Bounds on the spin states of a dimer of σ-, π- and δ-bonded ions with two electrons

The cluster has eight orbitals and two electrons, with model parameters in eV:
- ions A and B: orbitals σ, π, π′ and δ at ε = 0, with π, π′ and δ raised by 0.5; U = 4, J = 0.8
Each atom has Σ εᵢnᵢ + U Σ nᵢ↑nᵢ↓, plus Kanamori's (U − 5J/2)nᵢnⱼ − 2J Sᵢ·Sⱼ + J(c†ᵢ↑c†ᵢ↓cⱼ↓cⱼ↑ + h.c.) for each pair of its orbitals. The hopping −t Σσ (c†ᵢσ cⱼσ + h.c.) has t = 1.2 for A(σ)–B(σ); t = 0.6 for A(π)–B(π) and A(π′)–B(π′); t = 0.15 for A(δ)–B(δ).

E(S) is this finite model's lowest energy with total spin S. Which spin is lowest, and how much of the Hilbert space does a proof need?

Bounds are rounded outwards (lower ones down, upper ones up, after a tiny safety margin that can shift even round values). Unless stated otherwise, differences and percentages come from the printed numbers.

Write n(s) for an atom with n electrons and spin s. The atomic multiplets used below are
- A and B: 0(0) at 0; 1(1/2) at 0 and 0.5; 2(1) at 2.1; 2(0) at 3.4, 4.2 and 7.2

Sort the states of spin S into classes by the multiplet on each atom, merging classes that differ by a symmetry of the bond pattern. If a state's parts have lengths xₖ, then ⟨H⟩ ≥ Σ fₖxₖ² − 2Σ τₖₗxₖxₗ, where fₖ is class k's atomic energy and τₖₗ, for l < k, is the norm of the hopping between two classes. So this comparison matrix's lowest eigenvalue bounds E(S) from below. H also conserves the parity of the electron count in each of {A(σ), B(σ)}, {A(π), B(π)}, {A(π′), B(π′)} and {A(δ), B(δ)}, so each parity sector can have its own matrix, and E(S) is at least the least of their bounds. Numerically a lowest state lies in (even, even, even, even) for S = 0 and (odd, odd, even, even) for S = 1. There the matrix has five classes for S = 0 and two classes for S = 1.

class | A B | f | τ to earlier rows, S = 0 | τ to earlier rows, S = 1 | x² at the bound, S = 0 | true weight
1 | 1(1/2) 1(1/2) | 0 | – | no such state | 0.777 | 0.800
2 | 1(1/2) 1(1/2) | 0.5 | no such state | – | – | –
3 | 1(1/2) 1(1/2) | 1 | – | no such state | 0.020 | 0.002
4 | 2(1) 0(0) | 2.1 | no such state | 1.80 to 2 | – | –
5 | 2(0) 0(0) | 3.4 | 2.20 to 1, 0.395 to 3 | no such state | 0.188 | 0.189
6 | 2(0) 0(0) | 4.2 | 1.20 to 3 | no such state | 0.001 | 0.00002
7 | 2(0) 0(0) | 7.2 | 0.954 to 1, 0.913 to 3 | no such state | 0.014 | 0.009

With their entries unrounded, the matrices' lowest eigenvalues are at least −1.209 and −0.670. Next, keep all states below a cut in f. Alone they give an upper bound. Keeping their coupling to the rest, whose own block is replaced by floors from its comparison matrix, gives a lower bound. For S = 0 the cuts keep 7, 16 and 34 of 36 states. The last row is a verified diagonalization, and the others took 0.08 s in all.

method | E(0) | E(1)
classes by charge alone | ≥ −1.242 | ≥ −1.034
classes by multiplet | ≥ −1.209 | ≥ −0.670
classes by multiplet and parity | ≥ −1.209 | ≥ −0.670
cut at 1 eV | [−1.209, 0.001] | [−0.670, 0.001]
cut at 3 eV | [−1.174, 0.001] | [−0.670, −0.669]
cut at 6 eV | [−1.174, −1.097] | [−0.670, −0.669]
all states | [−1.1731, −1.1730] | [−0.6698, −0.6697]

For S = 0 the multiplet bound in the sector shown misses the last row's upper end by 0.036 eV, or 3.1% of |E(0)|, which measures the gain from hopping. Making the true state's couplings between classes all negative accounts for 90% of the unrounded slack; that part is interference around loops of classes. The ground state is a singlet, and the triplet is 503.2 to 503.4 meV higher. Given its upper bound, the rows down to classes by charge alone already exclude the other spin shown.

With every hopping scaled, the bound by multiplet and parity and a numerical eigenvector give these brackets.

factor | E(0) | E(1) | width/|E(0)|
0.25 | [−0.09504, −0.09460] | [−0.00001, 0.00001] | 0.47%
0.5 | [−0.3588, −0.3537] | [−0.00001, 0.00001] | 1.4%
1.5 | [−2.265, −2.180] | [−1.51603, −1.51602] | 3.9%
2 | [−3.410, −3.267] | [−2.38782, −2.38781] | 4.4%